Exactly solvable pieces for the SU(3) Heisenberg model on a five-coordinated hexagonal net, J = (1, 2/3, 1/2)

SU(3) spins, each with three colours, sit on an infinite five-coordinated hexagonal net. Its 3D cell has six sites (A1 to A6), and A3(0,−1,1) is A3 shifted by (0,−1,1) cells. Each cell's 15 bonds form three symmetry classes:
class 1, J₁ = 1: A1–A3(0,−1,1), A1–A6(1,0,−1), A2–A3, A2–A4(1,0,1), A4–A5(0,1,1), A5–A6 (making chains)
class 2, J₂ = 2/3: A1–A2, A1–A5, A2–A5(0,0,1), A3–A4, A3–A6(0,0,−1), A4–A6 (making chains)
class 3, J₃ = 1/2: A1–A4(0,−1,0), A2–A6(1,0,0), A3–A5 (making dimers)
H = Σ J Pᵢⱼ counts each bond once, and Pᵢⱼ swaps two sites' colours. Bound the ground-state energy per site, e.

Decimal bounds are rounded outwards (lower ones down, upper ones up). Gaps and percentages come from the printed numbers.

Let pₖ be the mean of ⟨P⟩ over class k. The classes have 1, 1 and 1/2 bonds per site, so e = p₁ + (2/3)p₂ + (1/4)p₃. An operator inequality on a small piece, averaged over its symmetry copies, constrains p₁, p₂ and p₃ in any state. Minimizing e under such constraints gives a lower bound. A piece's sites are numbered as listed. The sum C of all swaps within a set equals Σ (column − row) over the boxes of its Young diagram, which has at most three rows, and subsets' diagrams combine by the Littlewood–Richardson rule. Diagrams are given by row lengths, in the order of the C terms.

Single bonds allow −1 ≤ p₁, p₂, p₃ ≤ 1, so e ≥ −23/12, with the optimum p = (−1, −1, −1).

Stars.
(a) On the three-arm star {A1, A4(0,−1,0), A3(0,−1,1), A6(1,0,−1)}, P₁₂+P₁₃+P₁₄ = C(1…4) − C(2…4) has minimum −2, at [2,1,1] [2,1] (C = −2, 0), and next −1, at [3,1] [3] (C = 2, 3). Its bonds 1–3, 1–4 (class 1) and 1–2 (class 3) give 2p₁ + p₃ ≥ −2, which the last optimum's −3 violates.
(b) On the four-arm star {A1, A2, A5, A3(0,−1,1), A6(1,0,−1)}, P₁₂+P₁₃+P₁₄+P₁₅ = C(1…5) − C(2…5) has minimum −2, at [2,2,1] [2,2] (C = −2, 0) and [3,1,1] [3,1] (C = 0, 2), and next −1, at [4,1] [4] (C = 5, 6). Its bonds 1–4, 1–5 (class 1) and 1–2, 1–3 (class 2) give 2p₁ + 2p₂ ≥ −2, which the last optimum's −4 violates.
(c) The four-arm star {A1, A2, A4(0,−1,0), A3(0,−1,1), A6(1,0,−1)} has the levels of (b). Its bonds 1–4, 1–5 (class 1), 1–2 (class 2) and 1–3 (class 3) give 2p₁ + p₂ + p₃ ≥ −2, which the last optimum's −4 violates.
By (a), (b) and (c), e = (1/12)(2p₁ + p₃) + (1/4)(2p₁ + 2p₂) + (1/6)(2p₁ + p₂ + p₃) ≥ −1/6 − 1/2 − 1/3 = −1, now at p = (−1, 0, 0).

Complete multipartite pieces.
(d) On the square {A1, A3, A2, A5} (opposite corners first), P₁₃+P₁₄+P₂₃+P₂₄ = C(1…4) − C(3,4) − C(1,2) has minimum −2, at [2,1,1] [2] [1,1] (C = −2, 1, −1) and [2,2] [2] [2] (C = 0, 1, 1), up to swapping like groups of sites, and next 0, for example at [2,1,1] [1,1] [1,1] (C = −2, −1, −1). Its bonds 2–3 (class 1), 1–3, 1–4 (class 2) and 2–4 (class 3) give p₁ + 2p₂ + p₃ ≥ −2, which the last optimum's −1 satisfies.
They gain nothing, as p = (−1, 0, 0) still satisfies the one inequality kept for these pieces.

Trial states give upper bounds.
A group of n sites, antisymmetrized in n colours, has P = −1 inside. Between groups of n and m sites with s colours in common, ⟨P⟩ = s/(nm).
Colour {A1, A5(1,0,−1), A6(1,0,−1)} with 1,2,3 and {A2, A3, A4(1,0,1)} with 1,2,3, and repeat in every cell. Then p₁ = (4 × (−1) + 2 × 1/3)/6 = −5/9, p₂ = 1/3 and p₃ = 1/3, so e ≤ −1/4 = −0.25.
Random colours have e = 23/36, and the trial state gains 8/9 on that.

Each row keeps the pieces above it, except in the last column. Gaps run from the exact fractions above to the −1/4 of the trial state, relative to that gain.
pieces added | inequalities kept for these pieces (the strongest for each left side) | e ≥ | gap | e ≥ from these and single bonds
single bonds | 6 | −1.9167 | 188% | −1.9167
stars | 13 | −1.0000 | 84% | −1.0000
complete multipartite pieces | 1 | −1.0000 | 84% | −1.4167
The last column also rests on:
  for complete multipartite pieces, e = (3/4)p₁ + (1/6)p₂ + (1/4)(p₁ + 2p₂ + p₃) ≥ −3/4 − 1/6 − 1/2 = −17/12
Of the inequalities kept in all rows together, ten aren't printed above, as no bound in the table needs them.

So −1.0000 ≤ e ≤ −0.2500. The trial state leaves slack 11/9 in (a), 14/9 in (b) and 14/9 in (c). Multiplied by 1/12, 1/4 and 1/6, that is 14%, 52% and 35% of the gap of 3/4 (101% in all, owing to rounding). With e ≤ −1/4, the inequalities above force p₁ ≤ 0.556.

With unweighted pieces alone, the bound depends on the number of colours as follows:
colours | inequalities that decide | e ≥
2 | 2p₁ + p₃ ≥ −1 (three-arm star); 2p₁ + 2p₂ ≥ −1 (four-arm star); 2p₁ + p₂ + p₃ ≥ −1 (four-arm star) | −1/2
3 | 2p₁ + p₃ ≥ −2 (three-arm star); 2p₁ + 2p₂ ≥ −2 (four-arm star); 2p₁ + p₂ + p₃ ≥ −2 (four-arm star) | −1
4 | p₁ ≥ −1 (bond); 2p₁ + 2p₂ ≥ −3 (four-arm star); 2p₁ + 2p₂ + p₃ ≥ −3 (five-arm star) | −4/3
5 | p₁ ≥ −1 (bond); p₂ ≥ −1 (bond); 2p₁ + 2p₂ + p₃ ≥ −4 (five-arm star) | −5/3
6 or 8 | p₁ ≥ −1 (bond); p₂ ≥ −1 (bond); p₃ ≥ −1 (bond) | −23/12